Building the Kantorovich potential of five electrons on 9 sites of a triangular lattice

A finite lattice model has five electrons, at most one per site. Along two unit vectors at 60°, the sites are A (4,0), B (1,1), C (2,1), D (3,1), E (4,1), F (1,2), G (2,2), H (0,3), J (1,3):

       A
  B C D E
   F G
  H J

The gate-screened pair energy 100(1/r − 1/√(r² + 16)) is rounded to w = 76, 35, 28, 17, 13, 10, 9 at squared distances r² = 1, 3, 4, 7, 9, 12, 13. The mean occupations are ρ = A 0.4, B 0.8, C 0.4, D 0.6, E 0.5, F 0.5, G 0.6, H 0.8, J 0.4. A plan is a mixture of configurations (lists of occupied sites) with these means, and V is the least mean repulsion of any plan. No quantum state with these occupations has less.

The pair energies are
   B  C  D  E  F  G  H  J
A 17 35 76 76 17 28  9 13
B    76 28 13 76 35 35 28
C       76 28 76 76 28 35
D          76 35 76 17 28
E             17 35 10 17
F                76 76 76
G                   35 76
H                      76

Given any potential u on the sites, call a configuration's repulsion minus its sum of u its net energy. If c is the lowest of the 126 net energies, averaging gives V ≥ c + Σ u_i ρ_i. Start from the Hartree potential Σ_{j≠i} w_ij ρ_j, rounded: u = A 149, B 159, C 254, D 209, E 142, F 264, G 229, H 147, J 211. The lowest is ACEFJ, with c = 390 − 149 − 254 − 142 − 264 − 211 = −630, so V ≥ −630 + 956.2 = 326.2.

If every lowest configuration has at most k electrons in a set S, but ρ(S) > k, raising u on S by δ gains δ(ρ(S) − k), until a fuller configuration ties. Each step scans many sets for an S with a large gain. It lists the configurations that are lowest, then one that ties with them soonest and its present net energy.
1. S = ABDEGH has ρ = 3.7 but gets 2 from ACEFJ. ABDGH has 5 there, at 356 − 149 − 159 − 209 − 229 − 147 = −537, so δ = 93/3 = 31. Now u = (180, 190, 254, 240, 173, 264, 260, 178, 211), c = −692, V ≥ 378.9.
2. S = BCDEFH has ρ = 3.6 but gets 3 from ABDGH, ACEFJ. BCEGH has 4 there, at 371 − 190 − 254 − 173 − 260 − 178 = −684, so δ = 8. Now u = (180, 198, 262, 248, 181, 272, 260, 186, 211), c = −716, V ≥ 383.7.
3. S = HJ has ρ = 1.2 but gets 1 from ABDGH, ACEFJ, BCEGH, BDEFJ. CDEHJ has 2 there, at 391 − 262 − 248 − 181 − 186 − 211 = −697, so δ = 19. Now u = (180, 198, 262, 248, 181, 272, 260, 205, 230), c = −735, V ≥ 387.5.
4. S = FGHJ has ρ = 2.3 but gets 2 from ABDGH, ACEFJ, BCEGH, BDEFJ, CDEHJ. ACGHJ has 3 there, at 411 − 180 − 262 − 260 − 205 − 230 = −726, so δ = 9. Now u = (180, 198, 262, 248, 181, 281, 269, 214, 239), c = −753, V ≥ 390.2.
5. S = BCDFGHJ has ρ = 4.1 but gets at most 4 from ABDGH, ACEFJ, ACGHJ, BCEGH, BDEFJ, CDEHJ. BCDHJ has 5 there, at 427 − 198 − 262 − 248 − 214 − 239 = −734, so δ = 19. Now u = (180, 217, 281, 267, 181, 300, 288, 233, 258), c = −829, V ≥ 392.1.
6. S = BFH has ρ = 2.1 but gets at most 2 from ABDGH, ACGHJ, BCDHJ, BCEGH, BDEFJ, BDGHJ, CDEHJ. BDFGH has 3 there, at 489 − 217 − 267 − 300 − 288 − 233 = −816, so δ = 13. Now u = (180, 230, 281, 267, 181, 313, 288, 246, 258), c = −855, V ≥ 393.4.
7. S = ACDEFGHJ has ρ = 4.2 but gets 4 from ABDGH, BCDHJ, BCEGH, BDEFJ, BDFGH, BDGHJ. ACFGH has 5 there, at 456 − 180 − 281 − 313 − 288 − 246 = −852, so δ = 3. Now u = (183, 230, 284, 270, 184, 316, 291, 249, 261), c = −867, V ≥ 394.
8. S = AEHJ has ρ = 2.1 but gets at most 2 from ABDGH, ACFGH, BCDHJ, BCEGH, BDEFJ, BDFGH, BDGHJ, CEFGH. ABDHJ has 3 there, at 327 − 183 − 230 − 270 − 249 − 261 = −866, so δ = 1. Now u = (184, 230, 284, 270, 185, 316, 291, 250, 262), c = −869, V ≥ 394.1.
9. S = BFH has ρ = 2.1 but gets 2 from ABDGH, ABDHJ, ACFGH, BCDHJ, BCEGH, BDEFJ, BDEHJ, BDGHJ, CEFGH. BDEFH has 3 there, at 383 − 230 − 270 − 185 − 316 − 250 = −868, so δ = 1. Now u = (184, 231, 284, 270, 185, 317, 291, 251, 262), c = −871, V ≥ 394.2.

The lowest configurations can now be mixed into ρ, and such a plan attains the bound:
probability | configuration | repulsion | sum of u
0.2 | ACFGH | 35 + 17 + 28 + 9 + 76 + 76 + 28 + 76 + 76 + 35 = 456 | 1327
0.2 | BCEGH | 76 + 13 + 35 + 35 + 28 + 76 + 28 + 35 + 10 + 35 = 371 | 1242
0.2 | BDEFJ | 28 + 13 + 76 + 28 + 76 + 35 + 28 + 17 + 17 + 76 = 394 | 1265
0.1 | ABDGH | 17 + 76 + 28 + 9 + 28 + 35 + 35 + 76 + 17 + 35 = 356 | 1227
0.1 | ABDHJ | 17 + 76 + 9 + 13 + 28 + 35 + 28 + 17 + 28 + 76 = 327 | 1198
0.1 | BDEHJ | 28 + 13 + 35 + 28 + 76 + 17 + 28 + 10 + 17 + 76 = 328 | 1199
0.1 | BDFGH | 28 + 76 + 35 + 35 + 35 + 76 + 17 + 76 + 76 + 35 = 489 | 1360
Hence V = 0.2·456 + 0.2·371 + 0.2·394 + 0.1·356 + 0.1·327 + 0.1·328 + 0.1·489 = 394.2, which is 84.17 below the mean field, Σ_{i<j} w_ij ρ_i ρ_j = 478.37. Relative to that 84.17, the gap was 81% initially, 12% after step 2, 2.5% after step 5, 0.24% after step 7 and 0.12% after step 8.